A donor off centre in a square quantum well

An electron between hard walls at z = 0 and 0.5 has H = ½p² − 1/r, with r measured from z = 0.1875 on the axis, in effective atomic units. In the continuum, enclose E, the second level with L_z = 0, measured from 2π².

Bounds are rounded outwards (lower ones down, upper ones up), with the costs Δ rounded down, and θ and the lowest K up. Percentages come from the printed bounds, and the one after “at most” is rounded up.

With ρ the distance in the plane, 1/r ≤ 1/ρ gives the two-dimensional level n = 3/2, E ≥ −2/9.

Subband n is sin(nπz/0.5). The next six subbands, 2, 3, 4, 5, 6 and 7, cost 3, 8, 15, 24, 35 and 48 times 2π² more than the lowest, or at least Δ = 59.2, 157, 296, 473, 690 and 947. Hydrogen's ground state gives ⟨1/r⟩ ≤ √(2⟨K⟩) for the whole kinetic energy K. The ratio of that bound to K's excess over the threshold falls as K grows. So in the higher subbands it is greatest at their lowest K, about 79, where it's √158/59.2 ≤ θ = 0.22. So 0.78Δ is left after the attraction. Let V(ρ) be the elements of 1/r from the lowest subband, with V₁ the diagonal one. Keeping that subband alone, the planar well of depth V₁ bounds E from above. Completing a square with each higher subband's remaining cost gives the deeper well W = V₁ + ΣV²/(0.78Δ), which bounds it from below. The table shows three of the V. Its W sums five, unrounded, and charges the rest of the variance to the sixth Δ.
ρ | 1/ρ | V₁ | V to 2 | V to 3 | V to 4 | variance of 1/r | W | 1/ρ + 0.001
0.02 | 50.0 | 17.4 | 7.5 | −4.6 | −7.1 | 170 | 19.1 | 50.0
0.04 | 25.0 | 12.9 | 4.4 | −2.8 | −3.4 | 43 | 13.5 | 25.0
0.08 | 12.5 | 8.80 | 2.0 | −1.4 | −1.0 | 7.1 | 8.90 | 12.5
0.2 | 5.00 | 4.49 | 0.40 | −0.31 | −0.069 | 0.26 | 4.49 | 5.00
0.3 | 3.33 | 3.15 | 0.15 | −0.12 | −0.0099 | 0.039 | 3.15 | 3.33
0.6 | 1.67 | 1.64 | 0.024 | −0.020 | 8.5e-4 | 9.7e-4 | 1.64 | 1.67
1 | 1.00 | 0.994 | 0.0054 | −0.0046 | 3.4e-4 | 5.1e-5 | 0.994 | 1.00
3 | 0.333 | 0.333 | 2.1e-4 | −1.8e-4 | 1.6e-5 | 7.5e-8 | 0.333 | 0.334
5 | 0.200 | 0.200 | 4.5e-5 | −3.8e-5 | 3.6e-6 | 3.5e-9 | 0.200 | 0.201
10 | 0.100 | 0.100 | 5.6e-6 | −4.7e-6 | 4.5e-7 | 5.5e-11 | 0.100 | 0.101
The last column is proved to exceed W, so E ≥ −0.001 − 1²/(2·1.5²) ≥ −0.224, which gains nothing. The mean squared separation along z is 0.25·(19/192 − 0.5/π²) ≈ 0.01207, so far out V₁ ≈ 1/ρ − 0.00604/ρ³.

Fine staircases put V₁'s level between −0.19487 and −0.19459, so E ≤ −0.19459. All the V² add up to the variance of 1/r in the lowest subband, so W's sum can stop after a few terms, with the remainder charged to the next Δ:
terms | next Δ | lower | gap/binding | seconds
0 | 59.2 | −0.19661 | 1.0% | 0.7
1 | 157 | −0.19587 | 0.66% | 0.6
2 | 296 | −0.19571 | 0.58% | 0.7
3 | 473 | −0.19567 | 0.56% | 0.7
5 | 947 | −0.19564 | 0.54% | 0.7
So one subband misses at most 0.54% of the binding energy, which is taken at the upper bound. The staircases' own error is 27% of the last gap.

The one-subband state has ⟨ρ⟩ ≈ 3.98 and ⟨V₁⟩ ≈ 0.371, and ⟨V²⟩/Δ is 0.026/59.2 ≈ 4.4e-4 for 2, 0.011/157 ≈ 7.0e-5 for 3, 0.017/296 ≈ 5.7e-5 for 4, 0.0011/473 ≈ 2.3e-6 for 5 and 0.0040/690 ≈ 5.8e-6 for 6 (uncertified).

Scaling the whole geometry, with each E measured from its own subband:
width | θ | lower | upper | gap/binding
0.15 | 0.064 | −0.210862 | −0.210640 | 0.11%
0.3 | 0.13 | −0.203189 | −0.202700 | 0.24%
0.4 | 0.18 | −0.199122 | −0.198384 | 0.37%
0.5 | 0.22 | −0.19564 | −0.19459 | 0.54%
0.6 | 0.26 | −0.19261 | −0.19119 | 0.74%